A lower bound from an effective Hamiltonian: one C–H σ bond of the molecule N=CNO

The molecule CH₄N₂O (SMILES N=CNO, with its heavy atoms numbered from the left). Bond lengths in Å: C–H6 1.10. We keep 2 electrons in 6 localized RHF/6-31G* orbitals, and freeze the other 30. Filled in the mean field: 1 = σ(C–H6). Empty: 2 = σ*(C–H6), 3 = outer σ(C–H6), 4 = outer σ′(C–H6), 5 = outer d(C), 6 = outer hybrid(C). Outer orbitals lie beyond the valence shells.
H = Σ h_pq E_pq + ½ Σ (pq|rs) (E_pq E_rs − δ_qr E_ps), where E_pq = a†_p↑ a_q↑ + a†_p↓ a_q↓. It is defined by these rounded integrals, in millihartree, with h_pq = h_qp and (pq|rs) = (qp|rs) = (rs|pq). Any others are small, and are set to zero.
h11 = −1457, h22 = −520, h33 = −118, h44 = 492, h55 = 864, h66 = 625, h12 = −16, h13 = 161, h14 = 47, h15 = 1, h16 = −6, h23 = 160, h24 = −68, h25 = 5, h26 = −17, h34 = 93, h35 = −2, h36 = 5, h45 = 14, h46 = −47, h56 = 6
(11|11) = 708, (11|22) = 648, (11|33) = 538, (11|44) = 491, (11|55) = 555, (11|66) = 504, (22|22) = 646, (22|33) = 511, (22|44) = 481, (22|55) = 527, (22|66) = 480, (33|33) = 479, (33|44) = 400, (33|55) = 397, (33|66) = 388, (44|44) = 418, (44|55) = 458, (44|66) = 410, (55|55) = 661, (55|66) = 510, (66|66) = 499
(12|12) = 158, (13|13) = 98, (14|14) = 51, (15|15) = 66, (16|16) = 53, (23|23) = 59, (24|24) = 83, (25|25) = 42, (26|26) = 15, (34|34) = 69, (35|35) = 6, (36|36) = 16, (45|45) = 15, (46|46) = 8, (56|56) = 19
(11|12) = 16, (11|13) = −161, (11|14) = −47, (11|16) = 6, (11|23) = 63, (11|24) = −156, (11|26) = 7, (11|34) = 40, (11|36) = 2, (11|45) = 2, (22|13) = −136, (22|14) = −34, (22|16) = 3, (22|23) = 65, (22|24) = −141, (22|26) = 6, (22|34) = 18, (22|36) = 3, (22|46) = −2, (33|12) = −56, (33|13) = −106, (33|14) = −7, (33|16) = 2, (33|23) = 56, (33|24) = −89, (33|26) = 6, (33|34) = −16, (33|36) = 4, (44|12) = 43, (44|13) = −71, (44|14) = −39, (44|16) = 2, (44|23) = 20, (44|24) = −75, (44|26) = 3, (44|34) = 35, (44|56) = 2, (55|12) = 122, (55|13) = −74, (55|14) = −42, (55|16) = 5, (55|23) = 34, (55|24) = −82, (55|34) = 99, (55|45) = 2, (55|56) = 4, (66|12) = 68, (66|13) = −56, (66|14) = −22, (66|16) = 2, (66|23) = 30, (66|24) = −65, (66|34) = 64, (66|36) = −2, (66|56) = 2
(12|13) = 18, (12|14) = −60, (12|16) = 3, (12|23) = −44, (12|24) = −14, (12|26) = −3, (12|34) = 85, (12|36) = −4, (12|56) = 2, (13|14) = 17, (13|23) = −47, (13|24) = 74, (13|26) = −4, (13|34) = −3, (14|23) = 30, (14|24) = 30, (14|34) = −24, (14|36) = 2, (15|25) = 47, (15|35) = −8, (15|45) = −14, (15|56) = 2, (16|26) = 9, (16|34) = 2, (16|36) = 9, (23|24) = −24, (23|26) = 2, (23|34) = −9, (23|36) = 2, (24|26) = −2, (24|34) = −16, (25|35) = −2, (25|45) = −9, (26|34) = −2, (26|36) = −2, (26|46) = −2, (34|36) = −2, (35|45) = 8, (36|46) = 6

The aim is a lower bound on the lowest singlet level from a small matrix. The search is for the few configurations that have to be treated exactly. The exact low levels and their states were computed first, by diagonalization. No proof relies on them, but they were used to pose the problem, and help to choose where to start, which bounds to try or keep and when to stop. A ket such as |ud0000⟩ is the normalized, spin-adapted configuration with those occupations n1, n2, …, where u and d are single electrons that raise and lower the running spin by ½ (Condon–Shortley phases, creators in orbital order). Numbers are shown rounded, so 0.00 need not be exactly zero, and bounds are rounded outwards. Any number whose inputs aren't all shown comes from unrounded values, and a list of the lowest or largest may stop within a tie.

Setting up
E₁ ≤ E₂ ≤ … are the levels of H on the 21 singlet configurations of 2 electrons.
Measure energies from ⟨200000|H|200000⟩ = 2h11 + (11|11) = −2·1457 + 708 = −2206. The mean field of |200000⟩, F_pq = h_pq + Σ_r n_r [(pq|rr) − ½(pr|rq)], has F11 = −749, F22 = 618, F33 = 860, F44 = 1423, F55 = 1908, F66 = 1580, F23 = 268, F24 = −320, F34 = 156, F36 = 9, F45 = 18 and F46 = −47, with the rest at most 6 in size.
The lowest diagonal energies:
  |200000⟩ at 0
  ⟨ud0000|H|ud0000⟩ = F22 − F11 − (11|22) + 2(12|12) = 618 + 749 − 648 + 2·158 = 1035 (σ → σ*)
  ⟨u0d000|H|u0d000⟩ = F33 − F11 − (11|33) + 2(13|13) = 860 + 749 − 538 + 2·98 = 1267 (σ → outer σ(C–H6))
  |u00d00⟩ at 1783

Round 1
Gershgorin's theorem, with positive weights w, comes from a square (w_g c_f ± w_f c_g)² in the amplitudes of each two coupled configurations. Outside a chosen model space, it puts H above the diagonal matrix G_f = H_ff − R_f/w_f, with R_f = Σ |H_fg| w_g over the others outside. If the model space has m configurations, then by min-max level m + 1 is at least the lowest row G_f.
Take |200000⟩ as the model space. Equal weights give:
  |ud0000⟩: 1035 − (284 to |u00d00⟩ + 241 to |u0d000⟩ + 104 to |00ud00⟩ + 254 to 12 others) = 152
  |u0d000⟩: 1267 − (241 to |ud0000⟩ + 150 to |u00d00⟩ + 119 to |0ud000⟩ + 372 to 13 others) = 385
The other 18 rows are at least 828. So E₂ ≥ 152. Ten targets for unequal weights were also tried in the fold below, but gain little or nothing. Solving numerically puts the best energy e for the fold below near −41. For comparison, first take e = 0.
Let i and j run over a model space, and on the span of the other configurations let H be at least a diagonal matrix with entries b_f > e. Completing the square in their amplitudes folds them into the effective Hamiltonian M_ij = H_ij − Σ_f H_if H_fj/(b_f − e) (Löwdin's partitioning). As H − e has no more negative eigenvalues than M − e, and M falls as e rises, level k is at least the lesser of e and M's k-th eigenvalue.
Fold into |200000⟩, with b_f = G_f and e = 0. The largest terms:
  |020000⟩: coupling 158; H_ff = 1812, b_f − e = 828
  |0u0d00⟩: coupling −85; H_ff = 2742, b_f − e = 1706
  |002000⟩: coupling 98; H_ff = 2449, b_f − e = 1702
  |000020⟩: coupling 66; H_ff = 4595, b_f − e = 4338
Then:
  M11 = 0 − 158²/828 − 98²/1702 − 85²/1706 − … = −43.7
So E₁ ≥ −43.7. As e falls from 0, M rises at the rate Σ H_1f²/(b_f − e)² = 0.044 at first, so the two meet below −43.7/1.044 = −41, rounded up.
Fold into |200000⟩, with b_f = G_f and e = −41. The largest terms:
  |020000⟩: coupling 158; H_ff = 1812, b_f − e = 869
  |0u0d00⟩: coupling −85; H_ff = 2742, b_f − e = 1747
  |002000⟩: coupling 98; H_ff = 2449, b_f − e = 1743
  |000020⟩: coupling 66; H_ff = 4595, b_f − e = 4379
Then:
  M11 = 0 − 158²/869 − 98²/1743 − 85²/1747 − … = −42.0
So E₁ ≥ −42.
A configuration with the coupling v to M's eigenvector costs the bound v²/(b_f − e), against a second-order estimate of v²/(H_ff − e). Moving it into the model space should save about the difference, but moving in a low configuration may instead raise every b_f.
Candidates:
  |ud0000⟩: H_ff = 1035, v = 0, cost 0, estimate 0
  |u0d000⟩: H_ff = 1267, v = 0, cost 0, estimate 0
  |020000⟩: H_ff = 1812, v = 158, cost 29, estimate 13
  |0u0d00⟩: H_ff = 2742, v = −85, cost 4.1, estimate 2.6
  |002000⟩: H_ff = 2449, v = 98, cost 5.5, estimate 3.9
Moving in each pair, with a new scan of the targets for each, but keeping equal weights where they do nearly as well:
  |ud0000⟩ and |u0d000⟩, with t = 1360: E₁ ≥ −33.71
  |ud0000⟩ and |020000⟩, with equal weights: E₁ ≥ −22.71
  |ud0000⟩ and |0u0d00⟩, with equal weights: E₁ ≥ −30.71
  |ud0000⟩ and |002000⟩, with t = 0.7 H_ff − 90: E₁ ≥ −31.47
  |u0d000⟩ and |020000⟩, with equal weights: E₁ ≥ −22.58
  |u0d000⟩ and |0u0d00⟩, with equal weights: E₁ ≥ −30.05
  |u0d000⟩ and |002000⟩, with t = 0.8 H_ff − 270: E₁ ≥ −31.11
  |020000⟩ and |0u0d00⟩, with equal weights: E₁ ≥ −22.34
  |020000⟩ and |002000⟩, with equal weights: E₁ ≥ −21.44
  |0u0d00⟩ and |002000⟩, with equal weights: E₁ ≥ −27.52

Round 2
Take |200000⟩, |020000⟩ and |002000⟩ as the model space. Equal weights give:
  |ud0000⟩: 1035 − (284 to |u00d00⟩ + 241 to |u0d000⟩ + 104 to |00ud00⟩ + 165 to 10 others) = 241
  |u0d000⟩: 1267 − (241 to |ud0000⟩ + 150 to |u00d00⟩ + 119 to |0ud000⟩ + 232 to 11 others) = 525
The other 16 rows are at least 965. So E₄ ≥ 241.
Fold into |200000⟩, |020000⟩ and |002000⟩, with b_f = G_f and e = −21.44. The largest terms:
  |ud0000⟩: couplings 0, −23, −66; H_ff = 1035, b_f − e = 263
  |u0d000⟩: couplings 0, −62, 78; H_ff = 1267, b_f − e = 546
  |0ud000⟩: couplings 25, 318, 305; H_ff = 2138, b_f − e = 1545
  |0u0d00⟩: couplings −85, −296, −13; H_ff = 2742, b_f − e = 2036
  |00ud00⟩: couplings 24, −34, 109; H_ff = 3049, b_f − e = 2261
Then:
  M11 = 0 − 85²/2036 − 66²/4407 − 51²/3027 − … = −6.81
  M22 = 1812 − 318²/1545 − 296²/2036 − 62²/546 − … = 1690.74
  M33 = 2449 − 305²/1545 − 66²/263 − 78²/546 − … = 2353.67
  M23 = 59 − 318·305/1545 + 62·78/546 − 23·66/263 + … = −3.08
  M12 = 158 − 85·296/2036 − 25·318/1545 − 51·83/3027 + … = 138.59
M's lower triangle:
  |200000⟩: −6.81
  |020000⟩: 138.59, 1690.74
  |002000⟩: 89.80, −3.08, 2353.665
Its eigenvalues are −21.44, 1701.95 and 2357.08. So E₁ ≥ −21.44.
The eigenvector for E₁ is (1.00, −0.08, −0.04). Candidates:
  |ud0000⟩: H_ff = 1035, v = 4.3, cost 0.072, estimate 0.018
  |u0d000⟩: H_ff = 1267, v = 2.1, cost 0.008, estimate 0.003
  |0u0d00⟩: H_ff = 2742, v = −60, cost 1.8, estimate 1.3
  |00ud00⟩: H_ff = 3049, v = 23, cost 0.23, estimate 0.17
  |000200⟩: H_ff = 3608, v = 41.5, cost 0.57, estimate 0.47
Moving in each pair, with a new scan of the targets for each, but keeping equal weights where they do nearly as well:
  |ud0000⟩ and |u0d000⟩, with equal weights: E₁ ≥ −21.23
  |ud0000⟩ and |0u0d00⟩, with equal weights: E₁ ≥ −20.76
  |ud0000⟩ and |00ud00⟩, with equal weights: E₁ ≥ −21.12
  |ud0000⟩ and |000200⟩, with equal weights: E₁ ≥ −20.92
  |u0d000⟩ and |0u0d00⟩, with equal weights: E₁ ≥ −20.79
  |u0d000⟩ and |00ud00⟩, with equal weights: E₁ ≥ −21.07
  |u0d000⟩ and |000200⟩, with equal weights: E₁ ≥ −20.88
  |0u0d00⟩ and |00ud00⟩, with equal weights: E₁ ≥ −20.69
  |0u0d00⟩ and |000200⟩, with equal weights: E₁ ≥ −20.74
  |00ud00⟩ and |000200⟩, with equal weights: E₁ ≥ −20.85

Round 3
Take |200000⟩, |020000⟩, |002000⟩, |0u0d00⟩ and |00ud00⟩ as the model space. Equal weights give:
  |ud0000⟩: 1035 − (284 to |u00d00⟩ + 241 to |u0d000⟩ + 66.5 to |000020⟩ + 97.2 to 8 others) = 346
  |u0d000⟩: 1267 − (241 to |ud0000⟩ + 150 to |u00d00⟩ + 119 to |0ud000⟩ + 80 to 9 others) = 677
The other 14 rows are at least 1088. So E₆ ≥ 346.
Fold into |200000⟩, |020000⟩, |002000⟩, |0u0d00⟩ and |00ud00⟩, with b_f = G_f and e = −20.69. The largest terms:
  |ud0000⟩: couplings 0, −23, −66, −1, 104; H_ff = 1035, b_f − e = 367
  |u0d000⟩: couplings 0, −62, 78, 115, 37; H_ff = 1267, b_f − e = 698
  |u00d00⟩: couplings 0, −20, −4.2, 57, 66; H_ff = 1783, b_f − e = 1110
  |0ud000⟩: couplings 25, 318, 305, 87, −166; H_ff = 2138, b_f − e = 1797
  |000200⟩: couplings 51, 83, 69, −202, 181; H_ff = 3608, b_f − e = 3409
  |000020⟩: couplings 66, 42, 6, −13, 11; H_ff = 4595, b_f − e = 4430
Then:
  M11 = 0 − 66²/4430 − 51²/3409 − 53²/3809 − … = −2.85
  M22 = 1812 − 318²/1797 − 62²/698 − 83²/3409 − … = 1745.76
  M33 = 2449 − 305²/1797 − 66²/367 − 78²/698 − … = 2374.82
  M44 = 2742 − 115²/698 − 202²/3409 − 87²/1797 − … = 2702.63
  M23 = 59 − 318·305/1797 + 62·78/698 − 23·66/367 + … = 5.89
M's lower triangle:
  |200000⟩: −2.85
  |020000⟩: 151.45, 1745.76
  |002000⟩: 92.32, 5.89, 2374.82
  |0u0d00⟩: −82.74, −295.09, −36.12, 2702.63
  |00ud00⟩: 23.40, 1.85, 148.61, 173.59, 2987.67
Its eigenvalues are −20.68, 1668.95, 2330.07, 2728.94 and 3100.75. So E₁ ≥ −20.69.

A trial state for E₁
Let ψ be the normalized lowest state in a trial space of selected configurations, with the mean μ (an upper bound), the residual r = (H − μ)ψ and the variance σ² = |r|². Select |200000⟩, |020000⟩, |002000⟩, |0u0d00⟩ and |00ud00⟩. Then μ = −18.66 and σ² = 7770. Here ψ = 1.00|200000⟩ − 0.08|020000⟩ − 0.04|002000⟩ + 0.02|0u0d00⟩ − 0.01|00ud00⟩.
The largest |r| are 62 on |000020⟩, 51 on |000002⟩ and 35 on |000200⟩. Add all above 30, which takes the trial space from five to eight configurations. Then μ = −20.47 and σ² = 122.

Result
So E₁ lies in [−20.69, −20.4], a window of 0.29. Diagonalization gives E₁ = −20.5313 and E₂ = 757 (computed).

A second case: 2 electrons in a triplet, with the same Hamiltonian

The aim is a lower bound on the lowest triplet level from a small matrix. The search is for the few configurations that have to be treated exactly. Again the exact levels and states were used to pose the problem, and help to choose where to start, which bounds to try or keep and when to stop.

Setting up
E₁ ≤ E₂ ≤ … are the levels of H on the 15 triplet configurations of 2 electrons.
Measure energies from ⟨uu0000|H|uu0000⟩ = h11 + h22 + (11|22) − (12|12) = −1457 − 520 + 648 − 158 = −1487. The mean field of |uu0000⟩ has F11 = −534, F22 = 372, F33 = 852.5, F44 = 1397, F55 = 1892, F66 = 1575, F13 = −33.5, F23 = 246.5, F24 = −264.5, F34 = 154.5, F36 = 9, F45 = 16 and F46 = −48, with the rest at most 8.5 in size.
The lowest diagonal energies:
  |uu0000⟩ at 0
  ⟨u0u000|H|u0u000⟩ = F33 − F22 + ½(22|22) − (22|33) + ½(12|12) − ½(13|13) + ½(23|23) = 852.5 − 372 + ½·646 − 511 + ½·158 − ½·98 + ½·59 = 352 (σ* → outer σ(C–H6))
  ⟨u00u00|H|u00u00⟩ = F44 − F22 + ½(22|22) − (22|44) + ½(12|12) − ½(14|14) + ½(24|24) = 1397 − 372 + ½·646 − 481 + ½·158 − ½·51 + ½·83 = 962 (σ* → outer σ′(C–H6))
  |u0000u⟩ at 1106, |0uu000⟩ at 1301

Round 1
Take |uu0000⟩ as the model space. To reach a target t, start at w = 1 and keep raising each weight to the first whole number above R_f/(H_ff − t).
Take the target t = 0.5 H_ff + 110, the best for the fold below of ten that were tried, each raised by bisection as far as limited weights allow. One row falls short, needing 257/66 = 3.9 for |u0u000⟩. The weights settle at 21 for |u0u000⟩; 8 for |u00u00⟩; 3 for |0uu000⟩, |0u0u00⟩ and |00uu00⟩; 2 for |u0000u⟩; 1 elsewhere. For example:
  |u0u000⟩: 352 − (116·8 to |u00u00⟩ + 55·3 to |0u0u00⟩ + 229 to 7 others)/21 = 289
Solving numerically puts the best energy e for the fold below near −142. For comparison, first take e = 0.
Fold into |uu0000⟩, with b_f = 0.5 H_ff + 110 and e = 0. The largest terms:
  |u0u000⟩: coupling 205; H_ff = 352, b_f − e = 286
  |u00u00⟩: coupling −164; H_ff = 962, b_f − e = 591
  |0uu000⟩: coupling −69; H_ff = 1301, b_f − e = 760.5
  |00uu00⟩: coupling 44; H_ff = 2192, b_f − e = 1206
Then:
  M11 = 0 − 205²/286 − 164²/591 − 69²/760.5 − … = −201.32
So E₁ ≥ −201.4. As e falls from 0, M rises at the rate Σ H_1f²/(b_f − e)² = 0.60 at first, so the two meet below −201/1.60 = −125.
Fold into |uu0000⟩, with b_f = 0.5 H_ff + 110 and e = −142. The largest terms:
  |u0u000⟩: coupling 205; H_ff = 352, b_f − e = 428
  |u00u00⟩: coupling −164; H_ff = 962, b_f − e = 733
  |0uu000⟩: coupling −69; H_ff = 1301, b_f − e = 902.5
  |00uu00⟩: coupling 44; H_ff = 2192, b_f − e = 1348
Then:
  M11 = 0 − 205²/428 − 164²/733 − 69²/902.5 − … = −142.5
So E₁ ≥ −142.5.
Candidates:
  |u0u000⟩: H_ff = 352, v = 205, cost 98, estimate 85
  |u00u00⟩: H_ff = 962, v = −164, cost 37, estimate 24
Moving in each one, with a new scan of the targets for each:
  |u0u000⟩, with t = 0.4 H_ff + 520: E₁ ≥ −138.02
  |u00u00⟩, with t = 0.5 H_ff + 160: E₁ ≥ −140.11

Round 2
Take |uu0000⟩ and |u0u000⟩ as the model space.
Take the target t = 0.4 H_ff + 520. Three rows fall short, needing 198/57 = 3.5 for |u00u00⟩, 222/144 = 1.5 for |u0000u⟩ and 322/261 = 1.2 for |0uu000⟩. The weights settle at 24 for |u00u00⟩; 11 for |u0000u⟩; 7 for |0uu000⟩; 6 for |00uu00⟩; 4 for |0u0u00⟩; 3 for |u000u0⟩ and |00u00u⟩; 2 for |0u000u⟩; 1 elsewhere. For example:
  |u00u00⟩: 962 − (114·6 to |00uu00⟩ + 47·11 to |u0000u⟩ + 148 to 6 others)/24 = 906
Fold into |uu0000⟩ and |u0u000⟩, with b_f = 0.4 H_ff + 520 and e = −138.02. The largest terms:
  |u00u00⟩: couplings −164, 116; H_ff = 962, b_f − e = 1043
  |u0000u⟩: couplings −13, 7; H_ff = 1106, b_f − e = 1100
  |0uu000⟩: couplings −69, −25; H_ff = 1301, b_f − e = 1178
  |0u0u00⟩: couplings −27, 55; H_ff = 1857, b_f − e = 1401
  |00uu00⟩: couplings 44, −43; H_ff = 2192, b_f − e = 1535
Then:
  M11 = 0 − 164²/1043 − 69²/1178 − 44²/1535 − … = −31.80
  M22 = 352 − 116²/1043 − 55²/1401 − 43²/1535 − … = 335.13
  M12 = 205 + 164·116/1043 − 69·25/1178 + 44·43/1535 + … = 224.17
M's lower triangle:
  |uu0000⟩: −31.80
  |u0u000⟩: 224.17, 335.13
Its eigenvalues are −138.01 and 441.34. So E₁ ≥ −138.02.
The eigenvector for E₁ is (0.90, −0.43). Candidates:
  |u00u00⟩: H_ff = 962, v = −198, cost 38, estimate 36
  |u0000u⟩: H_ff = 1106, v = −14.75, cost 0.20, estimate 0.175
  |0u0u00⟩: H_ff = 1857, v = −48, cost 1.6, estimate 1.2
  |00uu00⟩: H_ff = 2192, v = 58.2, cost 2.2, estimate 1.45
Moving in each pair, with a new scan of the targets for each, but keeping equal weights where they do nearly as well:
  |u00u00⟩ and |u0000u⟩, with t = 0.8 H_ff + 10: E₁ ≥ −137.04
  |u00u00⟩ and |0u0u00⟩, with t = 1040: E₁ ≥ −136.50
  |u00u00⟩ and |00uu00⟩, with equal weights: E₁ ≥ −137.11
  |u0000u⟩ and |0u0u00⟩, with t = 0.4 H_ff + 550: E₁ ≥ −136.78
  |u0000u⟩ and |00uu00⟩, with t = 950: E₁ ≥ −137.55
  |0u0u00⟩ and |00uu00⟩, with t = 930: E₁ ≥ −137.32

Round 3
Take |uu0000⟩, |u0u000⟩, |u00u00⟩ and |0u0u00⟩ as the model space.
Take the target t = 1040. One row falls short, needing 175/66 = 2.7 for |u0000u⟩. The weights settle at 3 for |u0000u⟩; 1 elsewhere. For example:
  |u0000u⟩: 1106 − (96 to |00u00u⟩ + 43 to |0u000u⟩ + 36 to 5 others)/3 = 1048
Fold into |uu0000⟩, |u0u000⟩, |u00u00⟩ and |0u0u00⟩, with b_f = G_f and e = −136.5. The largest terms:
  |u000u0⟩: couplings 5, −2, 16, 0; H_ff = 1383, b_f − e = 1323.5
  |u0000u⟩: couplings −13, 7, −47, 0; H_ff = 1106, b_f − e = 1184
  |0uu000⟩: couplings −69, −25, 11, 135; H_ff = 1301, b_f − e = 1261.5
  |0u00u0⟩: couplings −1, 0, 0, 14; H_ff = 2316, b_f − e = 2025.5
  |0u000u⟩: couplings 0, −4, 0, −47; H_ff = 2057, b_f − e = 1722.5
  |00uu00⟩: couplings 44, −43, 114, 196; H_ff = 2192, b_f − e = 2108.5
Then:
  M11 = 0 − 69²/1261.5 − 44²/2108.5 − 13²/1184 − … = −4.86
  M22 = 352 − 43²/2108.5 − 25²/1261.5 − 7²/1184 − … = 350.56
  M33 = 962 − 114²/2108.5 − 47²/1184 − 16²/1323.5 − … = 953.67
  M44 = 1857 − 196²/2108.5 − 135²/1261.5 − 47²/1722.5 − … = 1822.87
  M34 = −3 − 114·196/2108.5 − 11·135/1261.5 − 4·14/2756.5 + … = −14.79
M's lower triangle:
  |uu0000⟩: −4.863
  |u0u000⟩: 204.62, 350.565
  |u00u00⟩: −166.36, 118.85, 953.67
  |0u0u00⟩: −23.69, 61.56, −14.79, 1822.873
Its eigenvalues are −136.50, 439.75, 993.34 and 1825.66. So E₁ ≥ −136.5.

A trial state for E₁
Select |uu0000⟩, |u0u000⟩, |u00u00⟩ and |0u0u00⟩. Then μ = −131.1 and σ² = 9460. Here ψ = 0.89|uu0000⟩ − 0.42|u0u000⟩ + 0.18|u00u00⟩ + 0.02|0u0u00⟩.
The largest |r| are 82 on |00uu00⟩, 46 on |0uu000⟩ and 23 on |u0000u⟩. Add all above 30, which takes the trial space from four to six configurations. Then μ = −135.8 and σ² = 605.

Result
So E₁ lies in [−136.5, −135.8], a window of 0.7. Diagonalization gives E₁ = −136.313 and E₂ = 439 (computed).